Free energy of a spin-1 Heisenberg cluster on a wheel of 4 spokes

Quantum spins a, b, c, d, e of size 1 have H = ΣJ S·S′ = a·b + a·c + a·d + a·e − 2 (b·c + b·e + c·d + d·e). With ħ and Boltzmann's constant 1, bound F = −T ln Z at T = 3.

Bounds are rounded outwards (lower ones down, upper ones up), and the gaps between them come from the printed numbers.

There are 3⁵ = 243 states. With X = S(S + 1) = 2, the means mₙ of Hⁿ over them are m₁ = 0, m₂ = ΣJ²XX′/3 = (4×2² + 4×4×2²)/3 = 80/3 and, with four triangles, abc, abe, acd and ade, m₃ = (2/3)ΣΠ(JX) − ΣJ³XX′/6 = (2/3)(−4×16) − (−112)/6 = −24. Exact integer traces give the next ones as 20032/9, −145880/27, 2388080/9, −9606296/9.

Adding angular momenta, a·(b + c + d + e) ≥ −5, −2 c·(b + d) ≥ −4 and −2 e·(b + d) ≥ −4, so H ≥ −13. Likewise a·(b + c + d + e) ≤ 4, −2 c·(b + d) ≤ 6 and −2 e·(b + d) ≤ 6, so H ≤ 16.

Z/243 is the mean over the spectrum of φ(x) = exp(−(1/3)x), whose derivatives alternate in sign. A Gauss, Radau or Lobatto rule replaces the spectrum by a few weighted nodes with the same first K moments. It fixes none, one or both of those two ends as nodes, and the others are the roots of an orthogonal polynomial. By Hermite's remainder it overestimates Z if it has a node at −13, and otherwise underestimates it.
K = 2: Radau gives (80/587) φ(−13) + (507/587) φ(80/39) ≈ 10.38 + 0.44, so F ≥ −23.624.
   Radau gives (48/53) φ(−5/3) + (5/53) φ(16) ≈ 1.5785 + 0.0005, so F ≤ −17.849.
K = 3: Lobatto gives 0.091057 φ(−13) + 0.8660 φ(39/68) + 0.04294 φ(16) ≈ 6.938 + 0.715 + 0.0002, so F ≥ −22.585.
   Gauss, from the roots of 30x² + 27x − 800, gives 0.4566 φ(−5.634) + 0.5434 φ(4.734) ≈ 2.986 + 0.112, so F ≤ −19.871.
K = 4: Radau, from the roots of 11757x² − 54927x − 179144, gives 0.0532849 φ(−13) + 0.640289 φ(−2.21311) + 0.306426 φ(6.88497) ≈ 4.060 + 1.339 + 0.031, so F ≥ −21.556.
   Radau, from the roots of 2742x² + 12546x − 56323, gives 0.30051 φ(−7.3646) + 0.6796 φ(2.789) + 0.01985 φ(16) ≈ 3.499 + 0.268 + 0.0001, so F ≤ −20.458.
K = 5: Lobatto, from the roots of 731931x² − 1199129x − 12426028, gives 0.04431 φ(−13) + 0.5148 φ(−3.382) + 0.4314 φ(5.020) + 0.009443 φ(16) ≈ 3.376 + 1.589 + 0.081 + 5×10⁻⁵, so F ≥ −21.336.
   Gauss, from the roots of x³ + 1.8484x² − 81.803x − 25.290, gives 0.13840 φ(−9.8738) + 0.6728 φ(−0.3074) + 0.1888 φ(8.333) ≈ 3.7198 + 0.7454 + 0.0117, so F ≤ −20.975.
K = 6: Radau, from the roots of x³ − 5.789x² − 46.12x + 91.08, gives 0.035131 φ(−13) + 0.28685 φ(−5.530) + 0.56644 φ(1.715) + 0.11158 φ(9.604) ≈ 2.677 + 1.812 + 0.320 + 0.005, so F ≥ −21.194.
   Radau, from the roots of x³ + 5.577x² − 64.74x − 101.9, gives 0.10145 φ(−10.727) + 0.6080 φ(−1.441) + 0.28538 φ(6.591) + 0.0052075 φ(16) ≈ 3.624 + 0.983 + 0.032 + 3×10⁻⁵, so F ≤ −21.082.

Twenty traces took 0.03 s. Gaps are relative to −T ln 243 − F, which is 4.68 at the last row's midpoint, and K = 11 is skipped.
K | F ≥ | F ≤ | gap
6 | −21.194 | −21.082 | 2.4%
7 | −21.174 | −21.148 | 0.56%
8 | −21.1646 | −21.1583 | 0.13%
9 | −21.16378 | −21.16288 | 0.019%
10 | −21.16347 | −21.16327 | 0.0043%
12 | −21.1634402 | −21.1634370 | 6.8×10⁻⁵%
For the lower bound at K = 6, the bond-by-bond floor −16 gives −21.290.

The susceptibility has χT = tr M²e^(−H/T)/Z, with M = ΣSᶻ. The same rules bound that trace, on the spectrum weighted by M², and it is divided by the opposite bound on Z. The mean of M² over all states is ΣX/3 = 10/3, that of M²H is (2/9)ΣJXX′ = −32/9, and higher powers of H give 784/9, −9296/27, 193072/27, −139504/3. With K = 12:
T | F ≥ | F ≤ | χT ≥ | χT ≤
12 | −67.058 | −67.057 | 3.620 | 3.621
6 | −35.293 | −35.292 | 3.872 | 3.873
3 | −21.164 | −21.163 | 4.153 | 4.154
3/2 | −16.146 | −16.144 | 4.120 | 4.124
3/4 | −14.466 | −14.456 | 3.97 | 4.07